Contact wells on a line

(a) A particle on the line has H = −d²/dx² − Σgᵢδ(x − xᵢ) (ħ²/2m = 1), with g = (1/2, 2, 3, 3/2) at the points 0, 1, 2, 4. Enclose the lowest energy E₀.
(b) As in (a), with g = (1/2, 3, 3, 3/2).

Bounds are rounded outwards (lower ones down, upper ones up). Gaps and percentages come from the rounded numbers as printed.

(a) At fixed values v on the wells, the least ∫(ψ′² + κ²ψ²) is κv·Mv. A stretch of length L adds coth κL to M's diagonal at both ends and −1/sinh κL between them, and a half-line adds 1. So E₀ ≥ −κ² exactly when κM − diag g ≥ 0, and as no off-diagonal entry is positive it is enough that κ(Mv)ᵢ ≥ gᵢvᵢ for one positive v. Rational e^κ makes M rational.

κ = ln 7 gives (coth, 1/sinh) = (25/24, 7/24) for L = 1 and (1201/1200, 49/1200) for L = 2. With v = (1, 1, 1, 1),
  (7/4) ln 7 ≥ 1/2, as (Mv)₁ = 49/24 − 7/24 = 7/4
  (3/2) ln 7 ≥ 2, as (Mv)₂ = −7/24 + 25/12 − 7/24 = 3/2
  (171/100) ln 7 ≥ 3, as (Mv)₃ = −7/24 + 817/400 − 49/1200 = 171/100
  (49/25) ln 7 ≥ 3/2, as (Mv)₄ = −49/1200 + 2401/1200 = 49/25
so E₀ ≥ −ln²7 > −3.787.

κ = ln 5 gives (coth, 1/sinh) = (13/12, 5/12) for L = 1 and (313/312, 25/312) for L = 2. With v = (4, 17, 33, 3),
  (5/4) ln 5 ≥ 2, as (Mv)₁ = 25/3 − 85/12 = 5/4
  (257/12) ln 5 ≥ 34, as (Mv)₂ = −5/3 + 221/6 − 55/4 = 257/12
  (9599/156) ln 5 ≥ 99, as (Mv)₃ = −85/12 + 7161/104 − 25/104 = 9599/156
  (175/52) ln 5 ≥ 9/2, as (Mv)₄ = −275/104 + 625/104 = 175/52
so E₀ ≥ −ln²5 > −2.591.

κ = ln(9/2) gives (coth, 1/sinh) = (85/77, 36/77) for L = 1 and (6577/6545, 648/6545) for L = 2. Then v = (0, 1, 2, 0) has Mv = (−36/77, 14/11, 24544/6545, −1296/6545), and κv·Mv = (14/11 + 49088/6545) ln(9/2) < 2 + 12 = Σgv². So E₀ ≤ −ln²(9/2) < −2.262.

So −2.591 ≤ E₀ ≤ −2.262, a gap of 13% of |E₀|. Numerically (uncertified) E₀ ≈ −2.5777. On the same scale the lower bounds −3.787 and −2.591 miss it by 47% and 0.52%, and the upper by 12%.

(b) κ = ln 8 gives (coth, 1/sinh) = (65/63, 16/63) for L = 1 and (4097/4095, 128/4095) for L = 2. With v = (1, 1, 1, 1),
  (16/9) ln 8 ≥ 1/2, as (Mv)₁ = 128/63 − 16/63 = 16/9
  (14/9) ln 8 ≥ 3, as (Mv)₂ = −16/63 + 130/63 − 16/63 = 14/9
  (1022/585) ln 8 ≥ 3, as (Mv)₃ = −16/63 + 2774/1365 − 128/4095 = 1022/585
  (128/65) ln 8 ≥ 3/2, as (Mv)₄ = −128/4095 + 8192/4095 = 128/65
so E₀ ≥ −ln²8 > −4.33.

κ = ln 6 gives (coth, 1/sinh) = (37/35, 12/35) for L = 1 and (1297/1295, 72/1295) for L = 2. With v = (1, 4, 4, 1),
  (24/35) ln 6 ≥ 1/2, as (Mv)₁ = 72/35 − 48/35 = 24/35
  (236/35) ln 6 ≥ 12, as (Mv)₂ = −12/35 + 296/35 − 48/35 = 236/35
  (8816/1295) ln 6 ≥ 12, as (Mv)₃ = −48/35 + 10664/1295 − 72/1295 = 8816/1295
  (2304/1295) ln 6 ≥ 3/2, as (Mv)₄ = −288/1295 + 2592/1295 = 2304/1295
so E₀ ≥ −ln²6 > −3.22.

κ = ln(11/2) gives (coth, 1/sinh) = (125/117, 44/117) for L = 1 and (14657/14625, 968/14625) for L = 2. Then v = (0, 1, 1, 0) has Mv = (−44/117, 206/117, 24782/14625, −968/14625), and κv·Mv = (206/117 + 24782/14625) ln(11/2) < 3 + 3 = Σgv². So E₀ ≤ −ln²(11/2) < −2.90.

So −3.22 ≤ E₀ ≤ −2.90, a gap of 10% of |E₀|. Numerically (uncertified) E₀ ≈ −3.108. On the same scale the lower bounds −4.33 and −3.22 miss it by 39% and 3.6%, and the upper by 6.7%.